He₅⁹⁺ as an even chain of five: a lower bound from the local energy, built term by term

An electron moves around these fixed nuclei, with positions (x, y, z) in bohr:
  1: charge 2 at (0, 0, −2)
  2: charge 2 at (0, 0, −1)
  3: charge 2 at (0, 0, 0)
  4: charge 2 at (0, 0, 1)
  5: charge 2 at (0, 0, 2)
E is the ground-state energy. In atomic units, without the constant repulsion between the nuclei, H = −∇²/2 + V, where V is the sum over the nuclei of −(charge)/(distance from the nucleus). Write Δ for ∇².
A variational calculation with many Gaussians gives E ≈ −8.278 (computed). The task is to prove a lower bound without a basis set.

Terms that are alike share a coefficient, and are written as sums:
  Σ is over all the nuclei
  Σ_A is over nuclei 1 and 5
  Σ_B is over nuclei 2 and 4
  Σ_C is over nucleus 3
  Σ_K is over the pairs (1, 2) and (5, 4), 1.0 apart
  Σ_L is over the pairs (2, 3) and (4, 3), 1.0 apart
Inside a sum, a is the electron's distance from the first nucleus and b from the second. So |∇a| = 1 and Δa = 2/a, and c = ∇a·∇b is the cosine of the angle between the directions to the two nuclei. Also r² = x² + y² + z².

The local energy of φ = exp(−S) is
  W = Hφ/φ = V + ΔS/2 − |∇S|²/2.
For any state ψ, integration by parts gives ⟨ψ|H − W|ψ⟩ = ∫|∇ψ − ψ∇φ/φ|²/2 ≥ 0, so E ≥ inf W (Barta's inequality). Here S must be finite inside the region. It may have cusps, but no kink across a surface, which would add a delta function to W. W is concave in the coefficients of S, so optimizing them is a convex problem with one constraint for each configuration, and only a few constraints are active. Adding a multiple of f to S changes W at the rate Δf/2 − ∇S·∇f. It can raise the best bound by at most its coefficient times the sum of these rates, weighted by the active constraints' Lagrange multipliers. Limits are for ε → 0⁺. Where W diverges, the constraint is that its leading coefficient is not negative, and the rates are those of that coefficient. The rates use the printed coefficients. Multipliers and optimized values are only computed. The multipliers add up to 1, apart from those where W diverges, and negligible ones are left out. “Proved” means that W ≥ the bound was verified for all configurations by interval arithmetic on boxes, with 1/r as a coordinate far away, and with each pole bounded through its coefficient. Proved bounds are rounded down, and the gaps and their percentages come from the bounds and E as printed.

Start with S = α Σ_A(a) + β Σ_B(a) + γ Σ_C(a), a product of orbitals on all the nuclei. W's poles at the nuclei must not be negative, so α ≥ 2, β ≥ 2 and γ ≥ 2. But far away all the ∇a are parallel, so |∇S|² tends to at least 100, and the best bound is only −50. S needs each cusp only near its own nucleus.

Each new term comes from a scan of simple ones, with additive constants sized from the variational calculation. Every candidate in turn is added, with all the coefficients roughly optimized, and one is picked by how close its bound comes to the computed E, with a penalty for a long formula. The other candidates shown are sampled afterwards, favouring those that gain, but leaving out any that beat it or nearly tie. Pairs of the candidates shown are tried too, though some may be skipped. A pair is kept only if it looks clearly better than those tried that include the term picked and have no tiny coefficient. The search also tries dropping a term that it added earlier. These tries are reported only when they are adopted.

Round 1. About 180 candidates are tried for a term δf, including these:
  f = ln(Σ(exp(−4a))), for which, with m for the sum, ∇m = Σ((−4 exp(−4a))∇a), Δm = Σ((16 − 8/a) exp(−4a)) and Δf = Δm/m − |∇m|²/m².
  f = ln(Σ_A(exp(−2a)) + Σ_B(exp(−2a)) + 1.5 Σ_C(exp(−2a))).
  f = Σ_K(1/(a² + b²)), Δf = Σ_K(−12/(a² + b²)² + 8a²/(a² + b²)³ + 8b²/(a² + b²)³ + 16abc/(a² + b²)³).
  f = Σ_B(1/(1 + a²)), Δf = Σ_B(8a²/(1 + a²)³ − 6/(1 + a²)²).
  f = Σ_B(a²/(2 + a)), Δf = Σ_B(6/(2 + a) − 6a/(2 + a)² + 2a²/(2 + a)³).
  f = Σ_C(ln(1 + a²)), Δf = Σ_C(6/(1 + a²) − 4a²/(1 + a²)²).
  f = Σ_A(ln(0.5 + a)), Δf = Σ_A(2/(a(0.5 + a)) − 1/(0.5 + a)²).
With all the coefficients optimized again:
  f | best δ | bound
  ln(Σ(exp(−4a))) | −0.43 | −9.42
  ln(Σ_A(exp(−2a)) + Σ_B(exp(−2a)) + 1.5 Σ_C(exp(−2a))) | −1.2 | −8.46
  Σ_K(1/(a² + b²)) | no gain (meaning under about 1% of what is left to gain)
  Σ_B(1/(1 + a²)) | no gain
  Σ_B(a²/(2 + a)) | −5.5 | −9.26
  Σ_C(ln(1 + a²)) | no gain
  Σ_A(ln(0.5 + a)) | 5.8 | −13.57
Keep ln(Σ_A(exp(−2a)) + Σ_B(exp(−2a)) + 1.5 Σ_C(exp(−2a))), so that S = α Σ_A(a) + β Σ_B(a) + γ Σ_C(a) + δ ln(Σ_A(exp(−2a)) + Σ_B(exp(−2a)) + 1.5 Σ_C(exp(−2a))).
With δ = −1.24, γ = −0.05, β = 0.24 and α = 0.38, E ≥ −8.459 is proved, which leaves a gap of 0.18 to the computed E.
At the optimum, the active constraints are:
  (1) (0.37, 0, 0.97), 0.37 from nucleus 4: multiplier 0.97
  (2) (0, 0, 2.7), 0.70 from nucleus 5: multiplier 0.03
  (3) (ε, 0, 0), on nucleus 3: εW → γ − 1.66δ − 2 (to three digits), multiplier 0.27

Round 2. About 160 candidates are tried for a term ηf, including these:
  f = Σ_K(ab/(0.5 + a + b)), Δf = Σ_K(2a/(b(0.5 + a + b)) + 2b/(a(0.5 + a + b)) + 2c/(0.5 + a + b) − 2a(2 + c)/(0.5 + a + b)² − 2b(2 + c)/(0.5 + a + b)² + 4ab(1 + c)/(0.5 + a + b)³).
  f = Σ_C(ln(1 + a²)).
  f = Σ_K((a − b)³), Δf = Σ_K(−6a²/b + 30a + 6b²/a − 30b − 12ac + 12bc).
  f = Σ_K((a − b)²/(a + b)²), Δf = Σ_K(4(a − b)/(a(a + b)²) − 4(a − b)/(b(a + b)²) + 4(1 − c)/(a + b)² − 4(a − b)²/(a(a + b)³) − 4(a − b)²/(b(a + b)³) + 12(1 + c)(a − b)²/(a + b)⁴).
  f = ln(0.5 Σ_A(exp(−a)) + Σ_B(exp(−a)) + Σ_C(exp(−a))).
  f = Σ_B(a²/(2 + a)).
  f = Σ_L(1/(a² + b²)), Δf = Σ_L(−12/(a² + b²)² + 8a²/(a² + b²)³ + 8b²/(a² + b²)³ + 16abc/(a² + b²)³).
With all the coefficients optimized again:
  f | rates at (1), (2), (3) | weighted sum | best η | bound
  Σ_K(ab/(0.5 + a + b)) | −0.065, −3.1, 0 | −0.16 | −0.55 | −8.393
  Σ_C(ln(1 + a²)) | −0.19, −2.2, 0 | −0.25 | −0.065 | −8.440
  Σ_K((a − b)³) | 2.5, 2.3, 0 | 2.5 | 0.043 | −8.382
  Σ_K((a − b)²/(a + b)²) | 1.2, 0.86, 0 | 1.2 | 0.051 | −8.428
  ln(0.5 Σ_A(exp(−a)) + Σ_B(exp(−a)) + Σ_C(exp(−a))) | 0.043, 2.7, −0.53 | −0.020 | −0.55 | −8.446
  Σ_B(a²/(2 + a)) | 0.30, −5.1, 0 | 0.14 | 0.31 | −8.428
  Σ_L(1/(a² + b²)) | 2.1, 0.44, 0 | 2.1 | 0.0038 | −8.449
Keep Σ_K((a − b)³), so that S = α Σ_A(a) + β Σ_B(a) + γ Σ_C(a) + δ ln(Σ_A(exp(−2a)) + Σ_B(exp(−2a)) + 1.5 Σ_C(exp(−2a))) + η Σ_K((a − b)³).
With η = 0.04, δ = −1.2, γ = 0.009, β = 0.36 and α = 0.24, E ≥ −8.387 is proved, which leaves a gap of 0.11.

Round 3. About 150 candidates are tried for a term ζf, including these:
  f = Σ_K(ln(1 + ab)), Δf = Σ_K(2a/(b(1 + ab)) + 2b/(a(1 + ab)) + 2c/(1 + ab) − a²/(1 + ab)² − b²/(1 + ab)² − 2abc/(1 + ab)²).
  f = Σ_K((a − b)⁴), Δf = Σ_K(8(a − b)³/a − 8(a − b)³/b + 24(1 − c)(a − b)²).
  f = Σ_K(1/(a + b)), Δf = Σ_K(−2/(a(a + b)²) − 2/(b(a + b)²) + 4(1 + c)/(a + b)³).
  f = Σ_K(ln(1 + (a − b)²)), Δf = Σ_K(4(a − b)/(a(1 + (a − b)²)) − 4(a − b)/(b(1 + (a − b)²)) + 4(1 − c)/(1 + (a − b)²) + 8(a − b)²(c − 1)/(1 + (a − b)²)²).
With all the coefficients optimized again:
  f | best ζ | bound
  Σ_K(ln(1 + ab)) | 0.044 | −8.375
  Σ_K((a − b)⁴) | −0.083 | −8.348
  Σ_K(1/(a + b)) | 0.050 | −8.371
  Σ_K(ln(1 + (a − b)²)) | 0.058 | −8.371
Keep Σ_K((a − b)⁴), so that S = α Σ_A(a) + β Σ_B(a) + γ Σ_C(a) + δ ln(Σ_A(exp(−2a)) + Σ_B(exp(−2a)) + 1.5 Σ_C(exp(−2a))) + η Σ_K((a − b)³) + ζ Σ_K((a − b)⁴).
With ζ = −0.08, η = 0.18, δ = −1.17, γ = 0.06, β = 0.503 and α = 0.07, E ≥ −8.349 is proved, which leaves a gap of 0.071.
At the optimum, the active constraints are:
  (1) (0.42, 0, 0), 0.42 from nucleus 3: multiplier 0.81
  (2) (0.5, 0, 1.3), 0.58 from nucleus 4: multiplier 0.17
  (3) (0, 0, 1.05), 0.050 from nucleus 4: multiplier 0.02
  (4) (ε, 0, 0), on nucleus 3: εW → γ − 1.66δ − 2 (to three digits), multiplier 0.15

Round 4. About 140 candidates are tried for a term κf, including these:
  f = ln(Σ(1/(3 + a))), for which, with m for the sum, ∇m = Σ((−1/(3 + a)²)∇a), Δm = Σ(2/(3 + a)³ − 2/(a(3 + a)²)) and Δf = Δm/m − |∇m|²/m².
  f = Σ_L(ab/(a + b)), Δf = Σ_L(2a/(b(a + b)) + 2b/(a(a + b)) + 2c/(a + b) − 2a(2 + c)/(a + b)² − 2b(2 + c)/(a + b)² + 4ab(1 + c)/(a + b)³).
  f = Σ_A(√(1 + a²)), Δf = Σ_A(3/√(1 + a²) − a²/((1 + a²)√(1 + a²))).
  f = Σ_A(ln(0.2 + a)), Δf = Σ_A(2/(a(0.2 + a)) − 1/(0.2 + a)²).
  f = Σ_L(1/(a + b)), Δf = Σ_L(−2/(a(a + b)²) − 2/(b(a + b)²) + 4(1 + c)/(a + b)³).
  f = Σ_B(ln(0.3 + a²)), Δf = Σ_B(6/(0.3 + a²) − 4a²/(0.3 + a²)²).
With all the coefficients optimized again:
  f | rates at (1), (2), (3), (4) | weighted sum | best κ | bound
  ln(Σ(1/(3 + a))) | 0.043, 0.17, −1.5, −0.090 | 0.020 | 0.22 | −8.345
  Σ_L(ab/(a + b)) | −0.511, −1.29, 14.3, 2.00 | −0.047 | no gain
  Σ_A(√(1 + a²)) | 0.11, −0.38, 0.60, 0 | 0.037 | 0.48 | −8.330
  Σ_A(ln(0.2 + a)) | −0.19, −0.0054, 2.0, 0 | −0.11 | −0.23 | −8.329
  Σ_L(1/(a + b)) | 1.5, 1.2, −9.8, −2.0 | 0.92 | 0.0063 | −8.344
  Σ_B(ln(0.3 + a²)) | −0.73, −2.7, 7.1, 0 | −0.91 | −0.015 | −8.338
Keep Σ_A(ln(0.2 + a)), so that S = α Σ_A(a) + β Σ_B(a) + γ Σ_C(a) + δ ln(Σ_A(exp(−2a)) + Σ_B(exp(−2a)) + 1.5 Σ_C(exp(−2a))) + η Σ_K((a − b)³) + ζ Σ_K((a − b)⁴) + κ Σ_A(ln(0.2 + a)).
With κ = −0.23, ζ = −0.08, η = 0.176, δ = −1.2, γ = 0.009, β = 0.456 and α = 0.296, E ≥ −8.331 is proved, which leaves a gap of 0.053.
At the optimum, the active constraints are:
  (1) (0.41, 0, 0.42), 0.59 from nucleus 3: multiplier 0.73
  (2) (0.59, 0, 1.24), 0.64 from nucleus 4: multiplier 0.2
  (3) (0, 0, 1.4), 0.40 from nucleus 4: multiplier 0.03
  (4) (0, 0, 1.05), 0.050 from nucleus 4: multiplier 0.02
  (5) (0.7, 0, 3.8), 1.9 from nucleus 5: multiplier 0.02
  (6) (ε, 0, 0), on nucleus 3: εW → γ − 1.66δ − 2 (to three digits), multiplier 0.36

Round 5. About 140 candidates are tried for a term νf, including these:
  f = 1/Σ(a), for which, with m for the sum, ∇m = Σ((1)∇a), Δm = Σ(2/a) and Δf = 2|∇m|²/m³ − Δm/m².
  f = Σ_C(ln(0.1 + a²)), Δf = Σ_C(6/(0.1 + a²) − 4a²/(0.1 + a²)²).
  f = Σ_L(ln(1 + ab)), Δf = Σ_L(2a/(b(1 + ab)) + 2b/(a(1 + ab)) + 2c/(1 + ab) − a²/(1 + ab)² − b²/(1 + ab)² − 2abc/(1 + ab)²).
  f = Σ_L(ln(0.3 + ab)), Δf = Σ_L(2a/(b(0.3 + ab)) + 2b/(a(0.3 + ab)) + 2c/(0.3 + ab) − a²/(0.3 + ab)² − b²/(0.3 + ab)² − 2abc/(0.3 + ab)²).
With all the coefficients optimized again:
  f | rates at (1), (2), (3), (4), (5), (6) | weighted sum | best ν | bound
  1/Σ(a) | −0.0000851, 0.0780, 0.0139, −0.276, 0.0489, −0.0278 | 0.0014 | no gain
  Σ_C(ln(0.1 + a²)) | −1.2, −2.3, −1.9, −3.4, −1.8, 0 | −1.5 | −0.0062 | −8.321
  Σ_L(ln(1 + ab)) | −0.17, −2.6, −0.88, 16, −3.5, 2.0 | 0.30 | 0.11 | −8.313
  Σ_L(ln(0.3 + ab)) | −1.2, −4.2, −1.9, 47, −3.7, 6.7 | 1.5 | 0.0051 | −8.323
Keep Σ_L(ln(1 + ab)), so that S = α Σ_A(a) + β Σ_B(a) + γ Σ_C(a) + δ ln(Σ_A(exp(−2a)) + Σ_B(exp(−2a)) + 1.5 Σ_C(exp(−2a))) + η Σ_K((a − b)³) + ζ Σ_K((a − b)⁴) + κ Σ_A(ln(0.2 + a)) + ν Σ_L(ln(1 + ab)).
With ν = 0.11, κ = −0.24, ζ = −0.09, η = 0.178, δ = −1.137, γ = −0.1, β = 0.42 and α = 0.366, E ≥ −8.315 is proved, which leaves a gap of 0.037.

So far, S = 0.366 Σ_A(a) + 0.42 Σ_B(a) − 0.1 Σ_C(a) − 1.137 ln(Σ_A(exp(−2a)) + Σ_B(exp(−2a)) + 1.5 Σ_C(exp(−2a))) + 0.178 Σ_K((a − b)³) − 0.09 Σ_K((a − b)⁴) − 0.24 Σ_A(ln(0.2 + a)) + 0.11 Σ_L(ln(1 + ab))
gives E ≥ −8.315. The gap is 0.45% of the binding energy, −E.

The search went further. Those steps are left out, as each gained little or was not proved, but they did lead to a better bound. The best one proved is E ≥ −8.311, which leaves a gap of 0.033, and comes from
  S = 0.334 Σ_A(a) + 0.399 Σ_B(a) − 0.159 Σ_C(a) − 1.136 ln(Σ_A(exp(−2a)) + Σ_B(exp(−2a)) + 1.5 Σ_C(exp(−2a))) + 0.166 Σ_K((a − b)³) − 0.084 Σ_K((a − b)⁴) − 0.21 Σ_A(ln(0.2 + a)) + 0.17 Σ_L(ln(1 + ab)) + 0.005 ln(Σ(1/(0.3 + a)⁴)).